Sobolev-type inequalities for a Coulomb-plus-quartic potential in three dimensions

(a) A particle in three dimensions has H = −∇² + V with V = 4r⁴ − 6/r (ħ²/2m = 1). E₀ is its lowest energy with angular momentum ℓ = 1. Bound E₀ from below by integrals over the classically allowed region.
(b) As in (a), with ℓ = 2.

Bounds are rounded outwards (lower ones down, upper ones up), and integrals are rounded up. Gaps and percentages come from the rounded numbers as printed.

(a) Writing ψ = rYf(r), with Y a spherical harmonic, makes f a radial function in 5 dimensions, with ∇²f = f″ + 4f′/r and weight r⁴.

On the line, a well −v binds with energy at most κ², where κ^(2p − 1) = Cₚ∫vᵖ, C₁ = 1/2, C₂ = 3/16 and C₃ = 5/36 (Keller's sharp form of Sobolev's inequality). In the variable ln r, H ≥ μ says that the well r²(μ − V) binds with κ ≤ 3/2. V increases, so for μ = V(R) it is enough that Cₚ∫r^(2p − 1)(μ − V)ᵖ dr over (0, R) is at most (3/2)^(2p − 1).

With r = Rs, μ − V = a(1 − s⁴) + b(1/s − 1), where a = 4R⁴ and b = 6/R. Let Iₚ = ∫r^(2p − 1)(μ − V)ᵖ over (0, R).

I₁ = R²(a/3 + b/2) = 4R⁶/3 + 3R. At R = 0.8, with each term rounded up, that is at most 0.35 + 2.4 = 2.75, within the allowed 3, so E₀ ≥ 4·0.8⁴ − 6/0.8 = −7327/1250 > −5.87.

I₂ = R⁴(a²/12 + 11ab/84 + b²/12) = 4R¹²/3 + 22R⁷/7 + 3R². At R = 1.13, with each term rounded up, that is at most 5.78 + 7.4 + 3.84 = 17.02, within the allowed 18, so E₀ ≥ 4·1.13⁴ − 6/1.13 > 1.21.

I₃ = R⁶(8a³/315 + 68a²b/1365 + ab²/24 + b³/60) = 512R¹⁸/315 + 2176R¹³/455 + 6R⁸ + 18R³/5. At R = 1.12, with each term rounded up, that is at most 12.5 + 20.87 + 14.86 + 5.06 = 53.29, within the allowed 2187/40, so E₀ ≥ 4·1.12⁴ − 6/1.12 > 0.93.

Upper bound. The mean energy of any trial state is at least E₀. The state f = e^(−a²r²/2) has ⟨rⁿ⁺²⟩/⟨rⁿ⟩ = (n + 5)/(2a²) and ⟨r⟩ = 8/(3√π·a), and kinetic energy 5a²/2. So ⟨H⟩ = 5a²/2 + 35/a⁴ − 8a/√π, which has a minimum near a = 1.93, and a = 19/10 gives E₀ ≤ 361/40 + 350000/130321 − 76/(5√π) < 3.14.

So 1.21 ≤ E₀ ≤ 3.14, a gap of 20% of the kinetic energy (9.48). Numerically (uncertified) E₀ ≈ 3.061. On the same scale the lower bounds −5.87, 1.21 and 0.93 miss it by 94%, 20% and 22%, and the upper by 0.83%.

(b) Writing ψ = r²Yf(r), with Y a spherical harmonic, makes f a radial function in 7 dimensions, with ∇²f = f″ + 6f′/r and weight r⁶.

In the variable ln r, H ≥ μ says that the well r²(μ − V) binds with κ ≤ 5/2. V increases, so for μ = V(R) it is enough that Cₚ∫r^(2p − 1)(μ − V)ᵖ dr over (0, R) is at most (5/2)^(2p − 1).

With r = Rs, μ − V = a(1 − s⁴) + b(1/s − 1), where a = 4R⁴ and b = 6/R.

I₁ = R²(a/3 + b/2) = 4R⁶/3 + 3R. At R = 1, with each term rounded up, that is at most 1.334 + 3 = 4.334, within the allowed 5, so E₀ ≥ 4 − 6 = −2.

I₂ = R⁴(a²/12 + 11ab/84 + b²/12) = 4R¹²/3 + 22R⁷/7 + 3R². At R = 1.35, with each term rounded up, that is at most 48.86 + 25.69 + 5.47 = 80.02, within the allowed 250/3, so E₀ ≥ 4·1.35⁴ − 6/1.35 > 8.84.

I₃ = R⁶(8a³/315 + 68a²b/1365 + ab²/24 + b³/60) = 512R¹⁸/315 + 2176R¹³/455 + 6R⁸ + 18R³/5. At R = 1.35, with each term rounded up, that is at most 360.6 + 236.6 + 66.2 + 8.9 = 672.3, within the allowed 5625/8, so E₀ ≥ 4·1.35⁴ − 6/1.35 > 8.84.

Upper bound. The state f = e^(−a²r²/2) has ⟨rⁿ⁺²⟩/⟨rⁿ⟩ = (n + 7)/(2a²) and ⟨r⟩ = 16/(5√π·a), and kinetic energy 7a²/2. So ⟨H⟩ = 7a²/2 + 63/a⁴ − 32a/(5√π), which has a minimum near a = 1.91, and a = 19/10 gives E₀ ≤ 2527/200 + 630000/130321 − 304/(25√π) < 10.61.

So 8.84 ≤ E₀ ≤ 10.61, a gap of 14% of the kinetic energy (12.8). Numerically (uncertified) E₀ ≈ 10.579. On the same scale the lower bounds −2.00, 8.84 and 8.84 miss it by 98%, 14% and 14%, and the upper by 0.24%.